Rydberg blockade on a 36-site patch of the square lattice, at detuning Δ = 0.5

36 atoms sit on a square grid of spacing 1 (dots are empty):
  .  .  .  .  1  2  .  .
  .  .  .  3  4  5  6  .
  .  7  8  9 10 11 12 13
 14 15 16 17 18 19 20 21
  . 22 23 24 25 26 27  .
  .  . 28 29 30 31  .  .
  . 32 33 34 35 36  .  .
A radius of 1.6 blockades 108 pairs. No such pair may be doubly excited. In units of half the Rabi frequency, H = −Σ σˣᵢ − Δk on the allowed configurations, where k counts excited atoms and Δ = 0.5. Bound the lowest energy E₀.

Bounds, including those on Hψ/ψ, ⟨k⟩ and the cliques' levels, are rounded outwards (lower ones down, upper ones up). Widths come from the printed bounds.

Keeping the blockade only inside the cliques {1,2}, {3,4,9,10}, {5,6,11,12}, {7,14}, {8}, {13,21}, {15,16,22,23}, {17,18,24,25}, {19,20,26,27}, {28,29,33,34}, {30,31,35,36}, {32} enlarges the space, which can only lower the energy. Each clique is then a superatom whose drive grows as √size, with lowest level −(0.5 + √(0.25 + 4×4))/2 > −2.266, −(0.5 + √(0.25 + 4×2))/2 > −1.687 and −(0.5 + √(0.25 + 4×1))/2 > −1.281, so E₀ ≥ −7×2.266 − 3×1.687 − 2×1.281 = −23.485.

Off-diagonal elements are ≤ 0, so E₀ ≥ min Hψ/ψ for any ψ > 0 (Barta). The N(k) configurations with k excitations leave at most F(k) atoms free to be excited. Take ψ = 0.62ᵏ. Then Hψ/ψ (last column) is lowest for an excited set that leaves the most free:
k | N | such a set | its free atoms | F | −k/0.62 − 0.5k − 0.62F ≥
0 | 1 | {} | {1…36} | 36 | −22.32
1 | 36 | {32} | {1…27,29,30,31,34,35,36} | 33 | −22.58
2 | 522 | {14,32} | {1…6,8…13,16…21,23…27,29,30,31,34,35,36} | 29 | −22.21
3 | 3970 | {32,34,36} | {1…27} | 27 | −23.08
4 | 17,312 | {14,32,34,36} | {1…6,8…13,16…21,23…27} | 23 | −22.72
5 | 44,576 | {7,22,32,34,36} | {1…6,9…13,17…21,24,25,26,27} | 20 | −22.97
6 | 67,601 | {7,22,24,32,34,36} | {1…6,9…13,19,20,21,26,27} | 16 | −22.6
7 | 58,917 | {1,8,14,23,32,34,36} | {6,10,11,12,13,18,19,20,21,25,26,27} | 12 | −22.24
8 | 28,377 | {1,7,9,22,24,32,34,36} | {6,11,12,13,19,20,21,26,27} | 9 | −22.49
9 | 7177 | {1,8,10,14,23,25,32,34,36} | {6,12,13,20,21,27} | 6 | −22.74
10 | 875 | {1,6,8,10,14,23,25,32,34,36} | {20,21,27} | 3 | −22.99
11 | 41 | {1,6,7,9,19,21,22,24,31,32,34} | {} | 0 | −23.25
So this ψ gives E₀ ≥ −23.25. From above, ψ = 0.55ᵏ weights the rows by N×0.3025ᵏ, mostly k = 1 (2.2%), k = 2 (9.6%), k = 3 (22.2%), k = 4 (29.3%), k = 5 (22.8%), k = 6 (10.5%) and k = 7 (2.8%). The unrounded weights give ⟨k⟩ ≥ 4.048, so E₀ ≤ −(0.5 + 2/0.55)⟨k⟩ ≤ −16.74.

Now let ψ be any function of k. Barta gives E₀ ≥ −22.63 if every ratio r(k) = ψ(k+1)/ψ(k) has F(k)r(k) ≤ 22.63 − 0.5k − k/r(k−1). Rounding each down:
  r(0) = 22.63/36 → 0.6286
  r(1) = (22.63 − 0.5 − 1/0.6286)/33 → 0.6223
  r(2) = (22.63 − 1 − 2/0.6223)/29 → 0.635
  r(3) = (22.63 − 1.5 − 3/0.635)/27 → 0.6076
  r(4) = (22.63 − 2 − 4/0.6076)/23 → 0.6107
  r(5) = (22.63 − 2.5 − 5/0.6107)/20 → 0.5971
  r(6) = (22.63 − 3 − 6/0.5971)/16 → 0.5988
  r(7) = (22.63 − 3.5 − 7/0.5988)/12 → 0.6199
  r(8) = (22.63 − 4 − 8/0.6199)/9 → 0.636
  r(9) = (22.63 − 4.5 − 9/0.636)/6 → 0.6631
  r(10) = (22.63 − 5 − 10/0.6631)/3 → 0.8497
and finally 22.63 − 5.5 − 11/0.8497 ≈ 4.2 ≥ 0. This is a tridiagonal eigenproblem with squared off-diagonals (k+1)F(k) = 36, 66, 87, 108, 115, 120, 112, 96, 81, 60, 33. Rayleigh's upper bound replaces F(k) by its mean (k+1)N(k+1)/N(k), giving 36, 2²×522/36 ≈ 58.0, 3²×3970/522 ≈ 68.4, 4²×17312/3970 ≈ 69.8, 5²×44576/17312 ≈ 64.4, 6²×67601/44576 ≈ 54.6, 7²×58917/67601 ≈ 42.7, 8²×28377/58917 ≈ 30.8, 9²×7177/28377 ≈ 20.5, 10²×875/7177 ≈ 12.2, 11²×41/875 ≈ 5.67.

Barta's and Rayleigh's bounds, each optimized separately, with parameters counted after symmetry and widths relative to the 11.9921 that driving provably gains below −5.5:
  ψ(k), from the two tridiagonal eigenvalues (11 parameters): [−22.6221, −16.7976], 49%
  a factor per excited atom (36 parameters, 2 s): [−21.6531, −17.3412], 36%
  × a function of k (46 parameters, 6 s): [−20.3179, −17.3626], 25%
  × a factor per free atom (80 parameters, 24 s): [−18.2256, −17.4754], 6.3%
  eigenvector (all 229,405 configurations, 2 s): [−17.4922, −17.4921]

Eigenvectors also give E₀ ≥ −16.336 at Δ = 0.25 and −18.7939 at 0.75. By concavity in Δ, the ground state's ⟨k⟩ lies between 4(17.4921 − 16.336) = 4.6244 and 4(18.7939 − 17.4921) = 5.2072.